Moment bounds for ions of spin 1 and 3/2 bridged by a radical ligand

The cluster has six orbitals and six electrons, with model parameters in eV:
- ion A: orbitals d₁ and d₂ at ε = −8.5; U = 6, J = 1
- ligand L: orbital π at ε = −0.5; U = 3
- ion B: orbitals d₁, d₂ and d₃ at ε = −12.5; U = 6, J = 1
Each atom has Σ εᵢnᵢ + U Σ nᵢ↑nᵢ↓, plus Kanamori's (U − 5J/2)nᵢnⱼ − 2J Sᵢ·Sⱼ + J(c†ᵢ↑c†ᵢ↓cⱼ↓cⱼ↑ + h.c.) for each pair of its orbitals. The hopping −t Σσ (c†ᵢσ cⱼσ + h.c.) has t = 0.3 for A(d₁)–L(π) and B(d₁)–L(π); t = 0.1 for A(d₁)–B(d₁).

E(S) is this finite model's lowest energy with total spin S, measured from −43 eV, the rounded minimum without hopping. Do high-degree operators on single atoms or bilinears between atoms give the better lower bound?

Bounds are rounded outwards (lower ones down, upper ones up, after a tiny safety margin that can shift even round values). Gaps and percentages come from the printed numbers, and those marked ≤ are rounded up.

Writing n(s) for n electrons with spin s, the interacting atoms have these lowest energies at and near their fillings:
- A: 1(1/2) at −8.5; 2(0) at −12; 2(1) at −14; 3(1/2) at −12.5
- L: 0(0) at 0; 1(1/2) at −0.5; 2(0) at 2
- B: 2(0) at −20; 2(1) at −22; 3(1/2) at −25.5; 3(3/2) at −28.5; 4(0) at −25; 4(1) at −27

Without hopping, a lowest state has 2(1) on A, 1(1/2) on L and 3(3/2) on B, at −14 − 0.5 − 28.5. With it, numerical eigenvectors give E(0) ≤ −0.07461, E(1) ≤ −0.11230, E(2) ≤ −0.13483 and E(3) ≤ 0.0001. For certified lower bounds we minimize ⟨H⟩ over symmetric moments that make ⟨X†Y⟩ positive semidefinite for X and Y in one list for the whole cluster, in a state annihilated by Σnᵢ − 6, by the total Sᶻ − S and S⁺, and by operators that lead to an impossible sector. The list always has 1, c, c† and the bilinears within each atom.

One route adds the bilinears between atoms, which gives the D, Q and G conditions. The other makes each interacting atom's density matrix positive, and adds the spin-½ parts of its cubic operators c†cc and quintic ones c†c†ccc, with adjoints, in which just one orbital, a hopping one, appears an odd number of times. For example, with A's orbitals numbered in order, the commutator of c₁↑ with that atom's energy is −8.5c₁↑ + 6n₁↓c₁↑ + 3n₂↑c₁↑ + 4n₂↓c₁↑ − S⁻₂c₁↓ + c†₁↓c₂↓c₂↑. Spin dressing adds Sᶻc↑ + S⁻c↓, with an ion's spin and another atom's hopping electron.

constraints | moments for each S | seconds | E(0) ≥ | E(1) ≥ | E(2) ≥ | gap/|E(2)|
atomic density matrices | 68, 129, 129 | 0.4 | −0.849 | −0.849 | −0.620 | 360%
those + cubic | 110, 213, 213 | 0.8 | −0.1670 | −0.1655 | −0.1384 | 2.6%
those + cubic + quintic | 248, 489, 489 | 2.0 | −0.1645 | −0.1636 | −0.1381 | 2.4%
DQG | 79, 170, 170 | 0.4 | −0.0917 | −0.1338 | −0.13484 | ≤0.01%
DQG + atomic density matrices | 101, 213, 213 | 0.5 | −0.0899 | −0.1319 | −0.13484 | ≤0.01%
both routes | 263, 537, 537 | 2.4 | −0.07530 | −0.1258 | −0.13484 | ≤0.01%
both + spin dressing | 333, 698, 698 | 4.3 | −0.07463 | −0.1157 | −0.13484 | ≤0.01%

For the quintet, which hopping takes down to −0.135 eV, DQG ends within 0.01 meV, while the atomic route leaves 3.27 meV. The trial states put the triplet 22.53 meV above the quintet, and the table proves at least 19.13 meV. These are some uncertified optimal moments for S = 2, each rounded on its own, where a hop is Σσ (c†c + h.c.).

mean of | first row | with cubic | DQG | last row | trial state, symmetrized
electrons in A(d₁) | 1.000 | 1.026 | 1.026 | 1.026 | 1.026
electrons in A(d₂) | 1.000 | 1.000 | 1.000 | 1.000 | 1.000
electrons in L(π) | 1.000 | 0.951 | 0.951 | 0.951 | 0.951
electrons in B(d₁) | 1.000 | 1.024 | 1.023 | 1.023 | 1.023
electrons in B(d₂) | 1.000 | 1.000 | 1.000 | 1.000 | 1.000
spin squared on A | 1.971 | 1.962 | 1.962 | 1.962 | 1.962
spin squared on B | 3.720 | 3.704 | 3.705 | 3.705 | 3.705
hop A(d₁)–L(π) | 1.312 | 0.503 | 0.475 | 0.475 | 0.475
hop A(d₁)–B(d₁) | 0.000 | 0.062 | 0.049 | 0.049 | 0.049
hop L(π)–B(d₁) | 0.949 | 0.381 | 0.391 | 0.391 | 0.391
spin product of A and B | 0.672 | 1.343 | 1.438 | 1.437 | 1.437

Scaling every hopping changes the comparison as follows, leaving out rows with a trial energy above −0.005 eV.

S | factor | E(S) ≤ | with cubic | gap | DQG | gap
0 | 0.5 | −0.0189 | −0.0424 | 124% | −0.0236 | 25%
0 | 2 | −0.2850 | −0.610 | 114% | −0.3390 | 19%
0 | 4 | −1.0306 | −1.884 | 83% | −1.1209 | 8.8%
1 | 0.25 | −0.0071 | −0.0105 | 48% | −0.0088 | 24%
1 | 0.5 | −0.0284 | −0.0420 | 48% | −0.0347 | 22%
1 | 2 | −0.4244 | −0.606 | 43% | −0.4830 | 14%
1 | 4 | −1.4398 | −1.877 | 30% | −1.545 | 7.3%
2 | 0.25 | −0.008484 | −0.00869 | 2.4% | −0.008485 | ≤0.02%
2 | 0.5 | −0.034023 | −0.03487 | 2.5% | −0.034025 | ≤0.01%
2 | 2 | −0.50513 | −0.5176 | 2.5% | −0.50514 | ≤0.01%
2 | 4 | −1.64559 | −1.6759 | 1.8% | −1.64560 | ≤0.01%